A two-dimensional donor in a disc with a harmonic potential and a Neumann wall: Temple and Lehmann bounds

In effective atomic units, H = −½∇² − 1/r + 0.0002r² acts in the 2D continuum region r < 10, with ∂ψ/∂r = 0 at r = 10. States go as e^(imφ). Enclose E, the lowest level with m = −2. Levels are counted within that sector.

Bounds, including intermediate ones, are rounded outwards (lower ones down, upper ones up). Gaps and percentages come from the printed numbers.

If E < ρ ≤ E₂, the second level, then (H − E)(H − ρ) ≥ 0. That gives Temple's E ≥ ⟨H⟩ − variance/(ρ − ⟨H⟩) whenever ⟨H⟩ < ρ. A polynomial with one node whose local energy Hψ/ψ is proved to exceed 0.025 shows that E₂ does too. Rounding down, take ρ = 0.02.

Put r = 10x and write the radial function as r² f(x). On 0 < x < 1,
  Hf = [−x f″ − 5f′ − (20 − 4x³)f]/(200x).
The measure is x⁵ dx, and f needs f′(1) = −2f(1). The first three basis functions are
  f₁ = 3 − 2x,  Hf₁ = −(1/4)/x + 1/5 + (3/50)x² − (1/25)x³
  f₂ = 4x − 3x²,  Hf₂ = −(1/10)/x − 11/50 + (3/10)x + (2/25)x³ − (3/50)x⁴
  f₃ = 5x² − 4x³,  Hf₃ = −3/10 − (2/25)x + (2/5)x² + (1/10)x⁴ − (2/25)x⁵
i, j | ⟨fᵢ, fⱼ⟩ | ⟨fᵢ, Hfⱼ⟩ | ⟨Hfᵢ, Hfⱼ⟩
1, 1 | 2/7 | −839/42000 | 247421/138600000
1, 2 | 43/168 | −1283/77000 | 70157/45045000
2, 2 | 7/30 | −6311/462000 | 180313/128700000
1, 3 | 83/360 | −89/6300 | 1258273/900900000
2, 3 | 211/990 | −40813/3603600 | 147989/112612500
3, 3 | 13/66 | −163609/18018000 | 7393/5630625

Alone, f₁ has ⟨H⟩ = −839/12000 ≈ −0.06992 and variance 0.001360. Subtracting 0.001360/0.08992 ≈ 0.01512 gives E ≥ −0.0851.
The 2×2 secular equation ε² + 0.0298583ε − 0.00411696 ≈ 0 has roots −0.080806 and 0.050949 (rounded up), so E ≤ −0.080806. Lehmann's vector, which maximizes the Temple bound, is near
  f = 2f₁ − f₂ = 6 − 8x + 3x²,
  Hf = −(2/5)/x + 31/50 − (3/10)x + (3/25)x² − (4/25)x³ + (3/50)x⁴,
with ⟨H⟩ = −2487/32560 ≈ −0.076382 and variance 7.259e-4. Subtracting 7.259e-4/0.09638 ≈ 0.007532 gives E ≥ −0.08392.
The 3×3 secular equation ε³ − 0.255251ε² − 0.0197046ε + 6.95214e-4 ≈ 0 has roots −0.083011, 0.026898 and 0.31137 (rounded up), so E ≤ −0.083011. Lehmann's vector is near
  f = 5f₁ − 4f₂ + f₃ = 15 − 26x + 17x² − 4x³,
  Hf = −(17/20)/x + 79/50 − (32/25)x + (7/10)x² − (13/25)x³ + (17/50)x⁴ − (2/25)x⁵,
with ⟨H⟩ ≈ −0.077474 and variance 6.240e-4. Subtracting 6.240e-4/0.09747 ≈ 0.006402 gives E ≥ −0.08388.

More polynomials close the gap, which is given relative to Δ = E₂ − E ≈ 0.109:
functions | Ritz upper | Temple with Ritz's vector | Lehmann lower | gap/Δ | seconds
1 | −0.069 | −0.086 | −0.086 | 0.16 | 0.002
2 | −0.0808 | −0.0884 | −0.0839 | 0.028 | 0.002
3 | −0.08301 | −0.08500 | −0.08388 | 0.0080 | 0.003
4 | −0.08327 | −0.08350 | −0.08347 | 0.0018 | 0.004
6 | −0.08329142 | −0.08329199 | −0.08329191 | 4.5e-6 | 0.007
8 | −0.08329144122 | −0.08329144167 | −0.08329144157 | 3.2e-9 | 0.01

At ρ = 0.02, raising the lower bound from −0.08388 to −0.08329144157 closes 68% of the 3-function gap.

Local-energy bounds on the same level with ∂ψ/∂r = −σψ at r = 10:
σ | lower | upper
0 | −0.08330 | −0.08329
0.1 | −0.07612 | −0.07611
1 | −0.05880 | −0.05879
∞ (ψ = 0) | −0.05143 | −0.05142